Temple and Schur bounds for Fe₄ as a sulfide-bridged cubane

Sites 1, 2 are Fe²⁺ (s = 2); sites 3, 4 are Fe³⁺ (s = 5/2). H = Σ J Sᵢ·Sⱼ over 6 bonds (model values, cm⁻¹):
J = 200 on 2–4, 3–4
J = 150 on 1–3
J = 130 on 2–3
J = 120 on 1–4
J = 100 on 1–2
Bound E(S), the lowest energy of total spin S, and find the ground state's spin.

Bounds are rounded outwards (lower ones down, upper ones up), and the squared elements w and the terms of Schur's sum are rounded up. Errors and differences come from the printed numbers.

With S(…) summing spins, H is H₀ = 130 S₂·S₃ + 200 S(2,3)·S₄ + 120 S₁·S(2,3,4) plus V = −20 S₁·S₂ + 30 S₁·S₃. If S(2,3) and S(2,3,4) have spins a and b, H₀ has Kambe's levels ε = −35 a(a+1) + 40 b(b+1) + 60 S(S+1) − 2193.75. Piece by piece,
  −20 S₁·S₂ ≥ −20×2×2 = −80
  30 S₁·S₃ ≥ −30×2×(5/2 + 1) = −210
So V ≥ −80 − 210 = −290.

By Weyl, a sector's nth level is at least its nth ε − 290; ρ is this bound for n = 2. Its first Kambe state has ⟨H⟩ = η ≥ E, where each bond of V adds J × projection factors × the dot product of the groups it joins. V's squared elements w to other states follow from 6j symbols, and only nonzero ones are listed. Temple gives E ≥ η − Σw/(ρ − η) if η < ρ. The Schur complement gives E ≥ L if L < ρ and Σ w/(ε − 290 − L) ≤ η − L.

S = 0, 5 multiplets: (a, b) = (9/2, 2) at ε = −2820, (7/2, 2) at −2505, (5/2, 2) at −2260, (3/2, 2) at −2085, …
  η = −2820 − 20×(22/27)×(−6) + 30×(55/54)×(−6) = −26150/9, between −2905.556 and −2905.555, and ρ = −2795.
  To (7/2, 2) at −2505: w = (−20 − 30)²×125/81 < 3858.1
  Temple: E ≥ −2905.556 − 3858.1/110.555 ≥ −2940.5.
  Schur: L = −2933.5 works, as 3858.1/138.5 ≤ 27.857 ≤ 27.944.

S = 1, 13 multiplets: (a, b) = (9/2, 2) at ε = −2700, (7/2, 1) at −2545, (9/2, 3) at −2460, (7/2, 2) at −2385, …
  η = −2700 − 20×(22/27)×(−5) + 30×(55/54)×(−5) = −74825/27, between −2771.3 and −2771.29, and ρ = −2835.
  To (7/2, 1) at −2545: w = (−20 − 30)²×5/4 = 3125
  To (9/2, 3) at −2460: w = (−4×20 + 5×30)²×55/1458 < 184.9
  To (7/2, 2) at −2385: w = (−20 − 30)²×3125/2916 < 2680
  To (7/2, 3) at −2145: w = (−20 − 30)²×10/729 < 34.3
  Temple fails, as η ≥ ρ.
  Schur: L = −2871.7 works, as 3125/36.7 + 184.9/121.7 + 2680/196.7 + 34.3/436.7 ≤ 85.15 + 1.52 + 13.63 + 0.08 = 100.38 ≤ 100.4.

Diagonalization certifies −2917.2325 ≤ E(0) ≤ −2917.2324. Errors from that upper end, relative to η − E ≈ −2905.555 + 2917.2324 = 11.6774, with Schur and Ritz keeping the lowest Kambe states exactly:
  Weyl: ≥ −3110 (1651%)
  Temple: ≥ −2940.5 (199%)
  1 state: ≥ −2933.5 (139%), ≤ −2905.555 (100%)
  2 states: ≥ −2917.69 (3.9%), ≤ −2916.55 (5.8%)
  3 states: ≥ −2917.249 (0.14%), ≤ −2917.201 (0.27%)
  4 states: ≥ −2917.2332 (<0.01%), ≤ −2917.2314 (<0.01%)
Second-order perturbation theory, −2905.555 − 3858.1/315 ≈ −2917.80, is too low by 4.9% of η − E.

For other spins Weyl gives E(2) ≥ −2750 from (9/2, 2), E(3) ≥ −2390 from (9/2, 2), E(4) ≥ −1910 from (9/2, 2), and no less for the rest. So S = 0 is lowest, by between −2871.7 + 2917.2324 = 45.5324 and −2771.29 + 2917.2325 = 145.9425 cm⁻¹.